Is the ground state in a magnetic field rotationally symmetric?

(a) A particle in the plane has H = −∇² − BL + B²r²/4 + v, with L its angular momentum, B = 2 and v = r²/2 + 4/r. Let E(m) be its lowest energy with L = m. Without a field the ground state has m = 0. Prove or refute that it still has.
(b) As in (a), with B = 3.
(c) As in (a), with B = 6.

Bounds are rounded outwards (lower ones down, upper ones up). Differences and percentages come from the rounded numbers as printed.

(a) For ψ = rᵐe^(imθ)f(r) with m ≥ 0, f is a radial function in 2m + 2 dimensions with V = v + B²r²/4 − mB, and E(−m) = E(m) + 2mB.

For m = 2, V = 3r²/2 − 4 + 4/r. The state f = e^(−a²r²/2) has ⟨rⁿ⁺²⟩/⟨rⁿ⟩ = (n + 6)/(2a²) and ⟨r⟩ = 15√π/(16a), and kinetic energy 3a². So ⟨H⟩ = 3a² + 9/(2a²) − 4 + 3√π·a/2, which has a minimum near a = 1.01, and a = 1 gives E(2) ≤ 3 + 9/2 − 4 + 3√π/2 = 7/2 + 3√π/2 < 6.159.

For m = 0, V = 3r²/2 + 4/r. For real W(r), integrating ‖ψ′ + Wψ‖² by parts gives H = A†A + U, with A = d/dr + W and U = V + div W − W², where div W = W′ + W/r (it is enough to treat ψ that vanish near r = 0). As A†A ≥ 0, E(0) ≥ inf U, and a number lies under U if the difference can be written with no negative term. With W = ar, U = (3/2 − a²)r² + 2a + 4/r, and inf U is largest near a = 0.657. For W = 5r/8,
  div W = 5/4 and W² = 25r²/64
  U = 71r²/64 + 5/4 + 4/r
  r(U − 247/40) = 71r³/64 − 197r/40 + 4 = (r − 6/5)²(71r/64 + 9119/4480) + (2809/4480)(r − 346/265)² ≥ 0
so E(0) ≥ 247/40 = 6.175.

So the claim is false. Uncertified, the levels for m = 0 to 4 are 7.5035, 6.3939, 6.1298, 6.1669 and 6.3425. The proved E(0) − E(2) ≥ 6.175 − 6.159 = 0.016 is 1.2% of the numerical difference.

(b) For m = 4, V = 11r²/4 − 12 + 4/r. The state f = e^(−a²r²/2) has ⟨rⁿ⁺²⟩/⟨rⁿ⟩ = (n + 10)/(2a²) and ⟨r⟩ = 315√π/(256a), and kinetic energy 5a². So ⟨H⟩ = 5a² + 55/(4a²) − 12 + 35√π·a/32, which has a minimum near a = 1.24, and a = 5/4 gives E(4) ≤ 125/16 + 44/5 − 12 + 175√π/128 < 7.04.

For m = 0, V = 11r²/4 + 4/r. With W = ar, U = (11/4 − a²)r² + 2a + 4/r, and inf U is largest near a = 0.950. For W = r,
  div W = 2 and W² = r²
  U = 7r²/4 + 2 + 4/r
  r(U − 23/3) = 7r³/4 − 17r/3 + 4 = (r − 1)²(7r/4 + 143/48) + (25/48)(r − 7/5)² ≥ 0
so E(0) ≥ 23/3 > 7.66.

So the claim is false. Uncertified, the levels for m = 0 to 5 are 9.436, 7.759, 7.210, 7.036, 7.029 and 7.113. The proved E(0) − E(4) ≥ 7.66 − 7.04 = 0.62 is 26% of the numerical difference.

(c) For m = 5, V = 19r²/2 − 30 + 4/r. The state f = e^(−a²r²/2) has ⟨rⁿ⁺²⟩/⟨rⁿ⟩ = (n + 12)/(2a²) and ⟨r⟩ = 693√π/(512a), and kinetic energy 6a². So ⟨H⟩ = 6a² + 57/a² − 30 + 63√π·a/64, which has a minimum near a = 1.72, and a = 5/3 gives E(5) ≤ 50/3 + 513/25 − 30 + 105√π/64 < 10.10.

For m = 0, V = 19r²/2 + 4/r. With W = ar, U = (19/2 − a²)r² + 2a + 4/r, and inf U is largest near a = 1.98. For W = 2r,
  div W = 4 and W² = 4r²
  U = 11r²/2 + 4 + 4/r
  r(U − 37/3) = 11r³/2 − 25r/3 + 4 = (r − 2/3)²(11r/2 + 95/24) + (27/8)(r − 22/27)² ≥ 0
so E(0) ≥ 37/3 > 12.33.

So the claim is false. Uncertified, the levels for m = 0 to 5 are 15.164, 12.093, 10.994, 10.462, 10.174 and 10.015. The proved E(0) − E(5) ≥ 12.33 − 10.1 = 2.23 is 43% of the numerical difference.